Stark shift of vinyl hypofluorite at 8 kV/cm

Treat vinyl hypofluorite (SMILES C=COF), with the dihedral F–O–C–C near 0°, as a rigid rotor with principal axes a, b and c, ignoring nuclear spin and any torsion or inversion (whose tunnelling can average away a component of a real dipole). Its calculated dipole (B3LYP/def2-SVPD) is 1.72 D along the a axis and 0.48 D along the b axis. With no angular momentum about the field, a state is a function of the field's direction n = (x, y, z) in the frame (a, b, c). In GHz, with its rounded rotational constants, a coupling of 0.5034 per D·kV/cm and L = −i n×∇ on the unit sphere,

H = 18.7 L_x² + 6.68 L_y² + 4.92 L_z² − 6.93x − 1.93y.

Bound its lowest eigenvalue E, and how well 8 kV/cm orients the dipole. All claims are about this model, not about experiment.

Bounds, including derived ones and any figure marked "at least", are rounded outwards (lower ones down, upper ones up), and the field term's minimum is rounded down. Gaps and percentages come from the printed bounds.

The field term alone gives E ≥ −7.19374. To use the kinetic energy, take Barta's bound E ≥ min Hψ/ψ with ψ = exp(k·n). The linear part of this local energy is (11.6k_x − 6.93)x + (23.62k_y − 1.93)y, when k_z = 0, and the rest is −18.7(n×k)_x² − 6.68(n×k)_y² − 4.92(n×k)_z². Cancelling the linear part, with k ≈ (0.597, 0.0817, 0), proves E ≥ −2.51. The better choice k = (0.48, 0.07, 0) has

Hψ/ψ ≈ −1.362x − 0.2766y − 0.0241x² + 0.3306xy − 1.1336y² − 1.6307z².

Add 1.631(x² + y² + z² − 1), which is zero, and complete the squares:

1.607(x + 0.1029y − 0.4238)² + 0.4804(y − 0.142)² + 0.000298z² − 1.9293.

Done in exact fractions, this gives E ≥ −1.930.

From above, k = (0.55, 0.08, 0) has |⟨n⟩| = coth 2|k| − 1/(2|k|) = 0.3432008, with |k| = 0.5557877, and energy (0.3432008/0.5557877)(5.8·0.55² + 11.81·0.08² − 6.93·0.55 − 1.93·0.08). Hence E ≤ −1.3188.

For a convergent ladder, keep the spherical harmonics up to J, and within the rest replace the field term by its minimum, about −7.19374. That lowers H and leaves only shell J + 1 coupled; higher shells lie above 4.92(J + 2)(J + 3) − 7.19374. At J = 0 the coupled levels solve E = −6.93²/[3(4.406 − E)] − 1.93²/[3(16.426 − E)], the rest of shell 1 lies at 18.186, and the bound is the least of all these.

J | lower | Ritz (upper) | gap/|E| | time
0 | −2.5 | 0 | 189% | 5 ms
1 | −1.335 | −1.291 | 3.3% | 5 ms
2 | −1.32573 | −1.32553 | 0.015% | 6 ms
3 | −1.3257085 | −1.3257081 | 3.0×10⁻⁵% | 6 ms
4 | −1.3257084 | −1.3257083 | 7.5×10⁻⁶% | 7 ms

So the exponentials miss E by 46% from below and 0.52% from above, and the ladder passes them at J = 1 and J = 2. Second-order perturbation theory, −(6.93²/11.6 + 1.93²/23.62)/3 = −1.433, is too low by at least 0.10. Harmonic libration about the field, with quanta 8.413 and 10.42, gives half their sum less 7.19374, or 2.223, too high by at least 3.5. Taken alone, the dipole along a gives [−1.2786, −1.2785] and the dipole along b gives [−0.052488, −0.052487]; their sum is too low by at least 0.0052.

E is concave in the field, and its slope against the relative field is −√(6.93² + 1.93²)⟨cos⟩, for the angle between dipole and field. At 7.92 and 8.08 kV/cm it is at least −1.3011 and −1.35051, against at most −1.3257 midway. So (−1.3011 + 1.3257)/0.01 ≤ √(6.93² + 1.93²)⟨cos⟩ ≤ (−1.3257 + 1.35051)/0.01, and for vinyl hypofluorite ⟨cos⟩ lies in [0.3419, 0.3449]. The last Ritz state has ⟨n⟩ = (0.343, 0.049, 0), uncertified, for a dipole along (0.963, 0.268, 0). The next eigenvalue of this H, 11.6 above E without a field, lies in [12.28958, 12.28959] by the last row's matrices, which is 13.6152 to 13.6153 above it.

Gaps and ratios use the printed bounds unless stated. Intermediate decimals and uncertified values are each rounded from full precision. The comparisons with E use the table's best bounds, which are tighter than the worked exponentials'.